Choosing N-representability conditions beyond P, Q and G: 5 electrons in 6 orbitals of H₂B···H···CH₂CH₃ with H1 1.17 Å from B and 2.38 Å from C5

The reacting complex H₂B···H···CH₂CH₃, with H1 1.17 Å from B and 2.38 Å from C5, in a straight line. Bond lengths in Å: B–H3 1.16. We keep 5 electrons in 6 delocalized ROHF/6-31G orbitals of the doublet, named by their main parts, and freeze the other 20. Filled in the mean field: 1 = σ(H1–B) + σ(B–H3), 2 = σ(H1–B) − σ(B–H3). Half filled: 3 = sp(C5). Empty: 4 = p(B), 5 = σ*(B–H3) − σ*(H1–B), 6 = σ*(B–H3) + σ*(H1–B).

H = Σ h_pq E_pq + ½ Σ (pq|rs)(E_pq E_rs − δ_qr E_ps), where E_pq = a_p†a_q + b_p†b_q, and a and b annihilate up and down electrons. Our bounds are for this finite model, defined by these rounded integrals, with h_pq = h_qp, (pq|rs) = (qp|rs) = (rs|pq) and all others zero. Repulsion integrals under 10 were replaced by their mean field. All energies are in millihartree.
h11 = −2139, h22 = −1949, h33 = −1154, h44 = −1597, h55 = −1293, h66 = −1192, h12 = −44, h13 = 37, h15 = −115, h16 = −11, h23 = 41, h25 = 30, h26 = −4, h35 = 66, h36 = −63, h56 = 41
(11|11) = 511, (11|22) = 471, (11|33) = 188, (11|44) = 418, (11|55) = 500, (11|66) = 456, (22|22) = 473, (22|33) = 189, (22|44) = 396, (22|55) = 467, (22|66) = 467, (33|33) = 578, (33|44) = 163, (33|55) = 185, (33|66) = 198, (44|44) = 481, (44|55) = 413, (44|66) = 414, (55|55) = 523, (55|66) = 457, (66|66) = 499
(12|12) = 149, (14|14) = 51, (15|15) = 94, (16|16) = 54, (24|24) = 17, (25|25) = 78, (26|26) = 95, (45|45) = 41, (46|46) = 15, (56|56) = 101
(11|13) = −21, (11|15) = 36, (11|23) = −23, (11|26) = 15, (11|35) = −18, (11|36) = 15, (22|13) = −17, (22|23) = −23, (22|35) = −14, (22|36) = 16, (33|12) = 44, (33|13) = 17, (33|16) = 23, (33|23) = 27, (33|25) = −30, (33|26) = 22, (33|35) = 29, (33|36) = −30, (33|56) = −41, (44|13) = −19, (44|15) = 76, (44|16) = −10, (44|23) = −22, (44|25) = −11, (44|26) = −63, (44|35) = −16, (44|36) = 20, (55|12) = −32, (55|13) = −17, (55|15) = 18, (55|16) = −16, (55|23) = −21, (55|25) = 23, (55|26) = 26, (55|35) = −19, (55|36) = 14, (55|56) = 22, (66|12) = 34, (66|13) = −17, (66|16) = 17, (66|23) = −23, (66|25) = −28, (66|35) = −13, (66|36) = 19, (66|56) = −27
(12|16) = 48, (12|25) = −78, (12|26) = 12, (12|56) = −111, (14|45) = 42, (15|25) = −17, (15|26) = −62, (16|25) = −55, (16|26) = 18, (16|56) = −52, (24|46) = −13, (25|56) = 73, (26|56) = −19

How cheaply can we bound the energy E of the lowest doublet to within 0.1? The variational 2-RDM (two-electron reduced density matrix) lower bound, or bootstrap, is a semidefinite program. Its unknowns are the one- and two-body moments (expectation values), and it minimizes ⟨H⟩ under conditions that the true state meets. The moments that it finds, the minimizer, need not be those of any state. They can be taken real, and averaged over spin rotations and the changes of orbitals' signs that leave H unchanged. For an open shell, averaging over rotations makes the program smaller but the bound weaker. We start with the sum rules ⟨N⟩ = 5, ⟨E_pq N⟩ = 5⟨E_pq⟩ and ⟨S²⟩ = ¾, and with ⟨O†O⟩ ≥ 0 for every O that removes two electrons (the P condition), adds two (Q) or moves one (G). At each step we try further conditions, going on to larger ones, up to a limit, if none gains much. We shortlist them by their results, and from that list keep the cheapest that meets the target, or else the cheapest that gains at least nine tenths as much as the best.

For orbital 1, say, α1 = a1†a1, β1 = b1†b1, α1′ = 1 − α1, n1 = E11, m1 = 2 − n1, q1 = n1 − 1, S1 is its spin, and z1, s1 and d1 project on zero, single and double occupation. A configuration lists the number of electrons in each orbital. The upper bound comes from a trial state, here the lowest doublet eigenvector, at −6033.868. Its main configurations, with their weights rounded down, are 221000 98.2%, 111011 0.54%, 201002 0.33%, 021020 0.26%, 201020 0.24%, 021200 0.23%. Numbers are computed in floating point unless they are called proved. Proved bounds are rounded outwards. Unproved energies and gains can be off by 1 in their last digit, as we round them so that they add up. Working uses the printed numbers, an expectation value given without working uses the unrounded moments, and a 0 may be a small number rounded.

Step 1. P, Q and G give −6036.267, which leaves a gap of 2.399. We show a few of the moments, rounded, in units of 10⁻⁴. We mostly pick ones that differ a lot from the trial state's, or that a test below depends on.
moment | meaning | trial state | minimizer
m1 | holes in orbital 1 | 176 | 197
z1 | orbital 1 empty | 58 | 91
m1m2 | holes in orbital 1 times holes in orbital 2 | 64 | 159
S2·S3 | spin correlation of orbital 2 and sp(C5) | 0 | −80
S3·S5 | spin correlation of sp(C5) and orbital 5 | 0 | 33
E41² | a pair from orbital 1 to p(B) | −975 | −1360
E51² | a pair from orbital 1 to orbital 5 | −1022 | −1219
Against the trial state, the minimizer changes the terms of H that move no electrons by +3.28. Among the others, it saves most on moving a pair from orbital 1 to p(B) (−1.96), then a pair from orbital 1 to orbital 5 (−1.85), then a pair from orbital 2 to orbital 6 (−1.02).

Erdahl's T1 condition is ⟨O†O + OO†⟩ ≥ 0 for any sum O of products of three annihilators. The three-body terms cancel. T2 is like T1, but for products of a creator followed by two annihilators. The negative eigenvalues of the whole T1 matrix, over spin orbitals, add up to −745 in those units, with most weight on products of the orbitals 236 (15%), 235 (14%), 135 (10%) and 136 (8%). Those of T2 add up to −2981, led by 1†23 (5%), 2†13 (5%), 2†23 (5%) and 1†13 (4%).

To find the numbered tests, we scan thousands of simple inequalities at the minimizer, and pick a few that it breaks, favouring short ones with a large estimated gain.

(1) The spin of orbital 1 can't pair fully with orbital 2 and p(B) at once. They have spin j ≤ 1, and its product with a spin ½ is at least −(j + 1)/2. So S1·(S2 + S4) ≥ −s1.
⟨s1 + S1·S2 + S1·S4⟩ = 15 + (−21) + 0 = −6, which is impossible. The trial state gives 15.5. Mixing in 6/21.5 ≈ 28% of the trial state would repair it, so alone it can close at most that much of the gap.

(2) An odd number of electrons in orbital 2 leaves a net spin. With Y = m2 − 1 and T = 2 S1 + S2, Y + 2Tz is odd, so its square is at least 1, and averaging over rotations gives 3Y² + 4T² ≥ 3.
⟨Y²⟩ = ⟨1 − m2 + 2 z2⟩ = 10000 − 202 + 2(70) = 9938
⟨T²⟩ = ⟨3 s1 + ¾ s2 + 4 S1·S2⟩ = 3(15) + ¾(62) + 4(−21) = 7.5
⟨3Y² + 4T² − 3⟩ = 3(9938) + 4(7.5) − 30000 = −156, which is impossible. The trial state gives 7.1.

(3) This tests the amplitude for moving two electrons from orbitals 2 and 5 to orbitals 1 and 6 with the T2 operators u = b1†a1b6, v = b1†a2b5 and w = b2†a2b5, writing (u,v) for ⟨u†v + vu†⟩.
(u,u) = ⟨α1β1′β6 + α1′β1β6′⟩ = ⟨½ m1 − z1 − ⅔ S1·S6⟩ = ½(197) − 91 − ⅔(1) ≈ 6.8
(v,v) = ⟨β1′α2β5 + β1α2′β5′⟩ = ⟨½ m2 − ¼ m1m2 + ¼ m1n5 − ¼ m2n5 + ⅓ S1·S2 − ⅓ S1·S5 − ⅓ S2·S5⟩ = ½(202) − ¼(159) + ¼(236) − ¼(196) + ⅓(−21) − ⅓(−1) − ⅓(1) ≈ 64
(w,w) = ⟨α2β2′β5 + α2′β2β5′⟩ = ⟨½ m2 − z2 − ⅔ S2·S5⟩ = ½(202) − 70 − ⅔(1) ≈ 30
(u,v) = ⟨a1†b6†b5a2⟩ = ⟨⅓ E12E65 + ⅙ E62E15⟩ = ⅓(168) + ⅙(−86) ≈ 42
(u,w) = 0
(v,w) = ⟨b2†b1α2′ − b2†b1β5⟩ = ⟨½ m2E21 − ⅙ E21n5 + ⅙ E51E25⟩ = ½(−1) − ⅙(38) + ⅙(−19) = −10
For O = 5u − 3v − w, (O,O) = 25(6.8) + 9(64) + 30 − 30(42) − 10(0) + 6(−10) = −544, which is impossible. The trial state gives 46.

T2′ extends T2 by letting each of its two squares add its own single annihilators, on any of the same orbitals, to O. Braces limit O to some orbitals. Three sets in braces give the orbitals for each of O's three factors. We can ask that a few orbitals have a positive reduced density matrix, with only the electron numbers and spins that the other orbitals can complete. Its higher moments are new unknowns, shared with any other condition on those orbitals.
A condition's cost is its number of Lagrange multipliers: one for an equation or inequality, and r(r + 1)/2 for each spin block with r rows, which makes 2034 for P, Q and G. Its least eigenvalue is that of its matrix at the current minimizer, in the moments' units, with a row for each distinct product of operators. Its gain is the rise in the bound when we add it and solve again. A density matrix has a row for each allowed state. Higher moments are chosen to make the least eigenvalue as large as possible, even where kept conditions share them.
To search for good orbitals for a type of condition, we estimate the gains of many choices, solve with up to three of the most promising, and list the best. Other candidates may just take the orbitals of a numbered test. In all we solve with 13 conditions, and list 9.
condition | cost | least eigenvalue | gain
(1) alone | 1 | – | 0.024
(2) alone | 1 | – | 0.071
density matrix of {1,2} | 15 | −1.6 | 0.073
T1 on {2,3,6} | 37 | −25 | 0.060
T2′ on {1}†{1}{2,6} | 58 | −6.6 | 0.075
(1) for every choice of orbitals | 60 | – | 0.067
T1 on {3}{1,2,3}{3,5,6} | 88 | −55 | 0.507
T2 on {1,2}†{1,2}{5,6} | 172 | −18 | 0.828
T2 on {1,3}†{1,2}{5,6} | 172 | −49 | 0.793
We keep T2 on {1,2}†{1,2}{5,6}, and the gap falls to 1.571.

Step 2.
moment | meaning | trial state | minimizer
S1·S3 | spin correlation of orbital 1 and sp(C5) | 0 | −29
S2·S3 | spin correlation of orbital 2 and sp(C5) | 0 | −57
S2·S4 | spin correlation of orbital 2 and p(B) | 0 | 17
E41² | a pair from orbital 1 to p(B) | −975 | −1205
E31E23 | electrons from orbital 1 to sp(C5) and from sp(C5) to orbital 2 | −2 | 178

The negative eigenvalues of T1 add up to −725, led by 236 (13%), 235 (13%), 135 (11%) and 136 (11%). Those of T2 add up to −2583, led by 1†23 (6%), 2†13 (5%), 1†13 (5%) and 2†23 (4%).

(4) This tests the amplitude for moving an electron from orbital 1 to orbital 2 with the T2 operators u = b1†a1b3, v = b1†b2a3 and w = a2†a1a3.
(u,u) = ⟨α1β1′β3 + α1′β1β3′⟩ = ⟨½ m1 − z1 − ⅔ S1·S3⟩ = ½(189) − 72 − ⅔(−29) ≈ 42
(v,v) = ⟨β1′β2α3 + β1β2′α3′⟩ = ⟨¼ m1 + ¼ m2 − ¼ m1m2 + ¼ m1q3 − ¼ m2q3 − ⅓ S1·S2 + ⅓ S1·S3 − ⅓ S2·S3⟩ = ¼(189) + ¼(228) − ¼(170) + ¼(−17) − ¼(1) − ⅓(−24) + ⅓(−29) − ⅓(−57) ≈ 75
(w,w) = ⟨α1α2′α3 + α1′α2α3′⟩ = ⟨¼ m1 + ¼ m2 − ¼ m1m2 − ¼ m1q3 + ¼ m2q3 − ⅓ S1·S2 + ⅓ S1·S3 − ⅓ S2·S3⟩ = ¼(189) + ¼(228) − ¼(170) − ¼(−17) + ¼(1) − ⅓(−24) + ⅓(−29) − ⅓(−57) ≈ 84
(u,v) = ⟨−a3†b2†b3a1⟩ = ⟨−⅙ E21 − ⅙ E21q3 − ⅓ E31E23⟩ = −⅙(5) − ⅙(−3) − ⅓(178) ≈ −60
(u,w) = ⟨a2†b3†b1a3⟩ = ⟨⅙ E21 + ⅙ E21q3 + ⅓ E31E23⟩ = ⅙(5) + ⅙(−3) + ⅓(178) ≈ 60
(v,w) = ⟨a2†b2†b1a1⟩ = ⟨½ E21²⟩ = ½(83) = 41.5
For O = 2u + v − w, (O,O) = 4(42) + 75 + 84 + 4(−60) − 4(60) − 2(41.5) = −236, which is impossible. The trial state gives 205.

(5) While p(B) holds one electron, the other orbitals have spin 0 or 1, to make ½ in all. Then S4·S = ½(S² + S4² − (S − S4)²) is ¾ or −¼. So S4·S ≤ ¾ s4.
⟨S4·S⟩ = ⟨¾ s4 + S1·S4 + S2·S4 + S3·S4 + S4·S5 + S4·S6⟩ = ¾(23) + 0 + 17 + 15 + 7 + 2 ≈ 58
⟨¾ s4 − S4·S⟩ = ¾(23) − 58 ≈ −41, which is impossible. The trial state gives 0.

(6) The spin of orbital 2 can couple to p(B) only while that holds one electron, and S2·S4 is −¾ in a singlet and ¼ in a triplet. So S2·S4 ≤ ¼ s4.
⟨¼ s4 − S2·S4⟩ = ¼(23) − 17 = −11.25, which is impossible. The trial state gives 0.

We solve with 13 conditions, and list 9.
condition | cost | least eigenvalue | gain
(6) alone | 1 | – | 0.021
(5) for every choice of orbitals | 6 | – | 0.070
(4) with any coefficients | 6 | −45 | 0.072
(6) for every choice of orbitals | 30 | – | 0.048
T1 on {2,3,5} | 37 | −7.3 | 0.030
T2 on {3}†{1,2}{5,6} | 46 | −43 | 0.215
T1 on {3}{1,2,3}{3,5,6} | 88 | −46 | 0.416
T2 on {1,3}†{1,2}{5,6} | 172 | −44 | 0.223
density matrices of {1,2,3} and {3,5,6} | 208 | −5.6 | 0.471
We keep the density matrices of {1,2,3} and {3,5,6}, and the gap falls to 1.100.

Step 3.
moment | meaning | trial state | minimizer
m1m2 | holes in orbital 1 times holes in orbital 2 | 64 | 155
m1n5 | holes in orbital 1 times electrons in orbital 5 | 167 | 231
n5n6 | electrons in orbital 5 times electrons in orbital 6 | 57 | 101
S2·S3 | spin correlation of orbital 2 and sp(C5) | 0 | −44
E41² | a pair from orbital 1 to p(B) | −975 | −1173

The negative eigenvalues of T1 add up to −335, led by 145 (11%), 115 (9%), 124 (7%) and 235 (6%). Those of T2 add up to −1574, led by 6†15 (3%), 1†25 (3%), 5†15 (3%) and 2†15 (3%).

(7) This tests the amplitude for moving a pair from orbital 5 to orbital 6 with the T2 operators u = b6†a1a5, v = b5†a1a6, w = b5†a1a5 and x = b6†a1a6.
(u,u) = ⟨α1α5β6′ + α1′α5′β6⟩ = ⟨½ n5 − ¼ m1n5 + ¼ m1n6 − ¼ n5n6 + ⅓ S1·S5 + ⅓ S1·S6 + ⅓ S5·S6⟩ = 17
(v,v) = ⟨α1β5′α6 + α1′β5α6′⟩ = ⟨½ n6 + ¼ m1n5 − ¼ m1n6 − ¼ n5n6 + ⅓ S1·S5 + ⅓ S1·S6 + ⅓ S5·S6⟩ = 69
(w,w) = ⟨α1α5β5′ + α1′α5′β5⟩ = ⟨½ n5 − d5 + ⅔ S1·S5⟩ = 23
(x,x) = ⟨α1α6β6′ + α1′α6′β6⟩ = ⟨½ n6 − d6 + ⅔ S1·S6⟩ = 27
(u,v) = ⟨−a6†b6†b5a5⟩ = ⟨−½ E65²⟩ = −36
(u,w) = ⟨b6†b5α1′ − b6†b5α5⟩ = ⟨−½ n5E65 + ⅓ E65m1 − ⅙ E61E15⟩ = −9
(u,x) = ⟨a6†a5 − a6†a5α1′ − a6†a5β6⟩ = ⟨½ E65 − ½ E65n6 − ⅙ E65m1 − ⅙ E61E15⟩ = 9
(v,w) = ⟨a6†a5 − a6†a5α1′ − a6†a5β5⟩ = ⟨½ E65 − ½ n5E65 − ⅙ E65m1 − ⅙ E61E15⟩ = −5
(v,x) = ⟨b6†b5α1′ − b6†b5α6⟩ = ⟨−½ E65n6 + ⅓ E65m1 − ⅙ E61E15⟩ = 6
(w,x) = ⟨−a5†b6†b5a6⟩ = ⟨⅔ S5·S6⟩ = −23
For O = 3u + 2v + w − x, (O,O) = 9(17) + 4(69) + 23 + 27 + 12(−36) + 6(−9) − 6(9) + 4(−5) − 4(6) − 2(−23) = −59, which is impossible. The trial state gives 25.8.

(8) An odd number of electrons in orbitals 1, 4, 5 and 6 leaves a net spin. With Y = m1 − n4 − n5 − n6 + 1 and T = S1 − S4 + S5 + S6, Y + 2Tz is odd, so 3Y² + 4T² ≥ 3.
⟨Y²⟩ = ⟨1 + 3 m1 − n4 − n5 − n6 + 2 z1 + 2 d4 + 2 d5 + 2 d6 − 2 m1n4 − 2 m1n5 − 2 m1n6 + 2 n4n5 + 2 n4n6 + 2 n5n6⟩ = 9913
⟨T²⟩ = ⟨¾ s1 + ¾ s4 + ¾ s5 + ¾ s6 − 2 S1·S4 + 2 S1·S5 + 2 S1·S6 − 2 S4·S5 − 2 S4·S6 + 2 S5·S6⟩ = 44
⟨3Y² + 4T² − 3⟩ = 3(9913) + 4(44) − 30000 = −85, which is impossible. The trial state gives 1.

Doublet or quartet limits O to that spin.
We solve with 21 conditions, and list 11.
condition | cost | least eigenvalue | gain
(8) alone | 1 | – | 0.033
(7) with any coefficients | 10 | −5.8 | 0.113
T2 on {2,4} | 39 | −10 | 0.008
T2 on {5,6}†{1}{5,6} | 46 | −5.8 | 0.116
T1 on {3}{1,2,3}{3,5,6} | 88 | −16 | 0.091
density matrix of {1,5,6} | 104 | −1.1 | 0.211
density matrices of {1,5,6} and {4,5,6} | 208 | −1.1 | 0.221
T1 on {1,2,4,5} | 220 | −18 | 0.184
T2′ on {2,5,6}†{1}{1,5,6} | 297 | −7.0 | 0.146
T2 on {1,5,6} | 423 | −7.9 | 0.199
quartet T2 on {1,5,6}†{1,3,5,6}{2,3,5,6} | 465 | −12 | 0.298
We keep quartet T2 on {1,5,6}†{1,3,5,6}{2,3,5,6}, and the gap falls to 0.802.

Step 4.
moment | meaning | trial state | minimizer
d4 | p(B) doubly occupied | 26 | 38
m2n4 | holes in orbital 2 times electrons in p(B) | 6 | 86
S2·S3 | spin correlation of orbital 2 and sp(C5) | 0 | −37
S2·S4 | spin correlation of orbital 2 and p(B) | 0 | 11
E41² | a pair from orbital 1 to p(B) | −975 | −1184
Against the trial state, the minimizer changes the terms of H that move no electrons by +1.28. Among the others, it saves most on moving a pair from orbital 1 to p(B) (−1.06), then two electrons from orbitals 1 and 2 to orbitals 5 and 6 (−0.54), then a pair from orbital 2 to orbital 6 (−0.33).

The negative eigenvalues of T1 add up to −187, led by 124 (17%), 145 (13%), 115 (11%) and 116 (6%). Those of T2 add up to −997, led by 2†15 (4%), 4†14 (4%), 2†16 (3%) and 5†24 (3%).

(9) W = S4·S6 − 2 S2·S4 vanishes unless p(B) has an unpaired electron. If only orbital 6 has one too, W ≥ −¾, and if only 2 has, W ≥ −½. If both have, W is −¼ in the quartet and ¼ ± ½√7 in the doublets. So, rounding down, W ≥ −(9/8) s4.
⟨(9/8) s4 + S4·S6 − 2 S2·S4⟩ = (9/8)(11) + (−7) − 2(11) ≈ −16.6, which is impossible. The trial state gives 0.

We solve with 11 conditions, and list 5.
condition | cost | least eigenvalue | gain
density matrix of {2,4,6} | 104 | −1.1 | 0.013
T1 on {1,2,4,5} | 220 | −11 | 0.103
T2 on {1,2,4} | 423 | −17 | 0.096
T2′ on {1,2,4} | 606 | −27 | 0.112
T1 on {1,2,4}{4,5,6}{1,2,5,6} | 721 | −15 | 0.507
We keep T1 on {1,2,4}{4,5,6}{1,2,5,6}, and the gap falls to 0.295.

Step 5.
moment | meaning | trial state | minimizer
m2 | holes in orbital 2 | 179 | 190
m1m2 | holes in orbital 1 times holes in orbital 2 | 64 | 84
m2n4 | holes in orbital 2 times electrons in p(B) | 6 | 18
E62² | a pair from orbital 2 to orbital 6 | −1152 | −1207
E51E62 | electrons from orbital 1 to orbital 5 and from orbital 2 to orbital 6 | 779 | 813

The negative eigenvalues of T1 add up to −88, led by 145 (14%), 256 (12%), 236 (8%) and 246 (7%). Those of T2 add up to −376, led by 5†26 (5%), 1†26 (4%), 5†25 (4%) and 5†14 (4%).

We solve with 16 conditions, and list 8.
condition | cost | least eigenvalue | gain
T1 on {1,3}{2,3}{2,5,6} | 218 | −6.2 | 0.028
T1 on {1,2,5,6} | 220 | −1.1 | 0.012
density matrices of {1,2,5}, {1,5,6} and {3,4,5} | 312 | −0.38 | 0.029
T2 on {1,5,6} | 423 | −0.50 | 0.006
T2′ on {1,2,4} | 606 | −0.27 | 0.000
T1 on {1,2,3,5,6} | 875 | −8.8 | 0.053
density matrices of {1,2,4,5} and {1,2,5,6} | 1692 | −0.13 | 0.176
T2 on {1,2,5,6}†{1,2,5}{1,5,6} | 1896 | −1.8 | 0.078
The last addition has cut the gain of T2′ on {1,2,4} from 0.112 to 0.000. We keep the density matrices of {1,2,4,5} and {1,2,5,6}, and the gap falls to 0.119.

Step 6. The unit is now 10⁻⁵.
moment | meaning | trial state | minimizer
d4 | p(B) doubly occupied | 256 | 266
s3 | sp(C5) singly occupied | 99995 | 99977
S2·S3 | spin correlation of orbital 2 and sp(C5) | 0 | −16
S3·S4 | spin correlation of sp(C5) and p(B) | 0 | 10
E51² | a pair from orbital 1 to orbital 5 | −10219 | −10294

The negative eigenvalues of T1 add up to −397, led by 145 (16%), 233 (10%), 256 (9%) and 126 (8%). Those of T2 add up to −1515, led by 1†25 (4%), 4†34 (4%), 5†25 (4%) and 5†14 (3%).

(10) The spin of sp(C5) can couple to p(B) only while that holds one electron. So S3·S4 ≤ ¼ s4.
⟨¼ s4 − S3·S4⟩ = ¼(7) − 10 = −8.25, which is impossible. The trial state gives 0.

Three-positivity is ⟨O†O⟩ ≥ 0 for every O with terms of degree one and three, with the three-body moments as new unknowns.
We solve with 18 conditions, and list 10.
condition | cost | least eigenvalue | gain
(10) for every choice of orbitals | 30 | – | 0.001
density matrices of {1,3,4}, {1,3,5}, {3,4,5} and {3,4,6} | 416 | −2.4 | 0.011
T2 on {3,4,5} | 423 | −27 | 0.001
T2′ on {1,2,3,5}†{3}{1,2,3} | 442 | −11 | 0.001
T2 on {1,2}†{3,5}{1,2,3,6} | 570 | −9.7 | 0.001
density matrix of {2,3,5,6} | 846 | −0.81 | 0.052
three-positivity on {1,3,4} | 1094 | −18 | 0.003
T2 on {1,2,5,6}†{1,2,5}{1,5,6} | 1896 | 0.30 | 0.000
all of T1 | 2695 | −45 | 0.047
T2′ on {1,2,4,5}†{1,2,3,4}{1,2,3,4} | 3075 | −32 | 0.006
We keep the density matrix of {2,3,5,6}, and the gap falls to 0.067.

These six additions cost 4104, and meet the target. Leaving out each addition in turn would lose 0.000, 0.049, 0.001, 0.006, 0.178 and 0.052. So T1 on {1,2,4}{4,5,6}{1,2,5,6}, the costliest that the target can spare, could now be dropped, which would save 721 and leave a gap of 0.073. For comparison, P, Q and G would leave 0.542 with all of T1 at a cost of 2695, or 0.007 with all of T2′ at a cost of 30201.

For the member of the multiplet with Sz = S, which S₊ annihilates, instead of the average over rotations, P, Q and G alone would cost 5772 and leave an energy gap of 1.616.

For the conditions that we kept, the Lagrange multipliers write H as a constant plus terms with nonnegative expectation values (a sum-of-squares certificate, too long to print). Rounding them and the trial state, checking in exact arithmetic and rounding the result outwards proves −6033.936 ≤ E ≤ −6033.868.
Evaluating the certificate in the trial state shows where the remaining gap is, rounded so as to add up: 0.009 in P, 0.014 in Q, 0.006 in G, 0.014 in the density matrices of {1,2,3} and {3,5,6}, 0.001 in quartet T2 on {1,5,6}†{1,3,5,6}{2,3,5,6}, 0.006 in T1 on {1,2,4}{4,5,6}{1,2,5,6}, 0.009 in the density matrices of {1,2,4,5} and {1,2,5,6} and 0.008 in the density matrix of {2,3,5,6}. The other condition has under 0.001.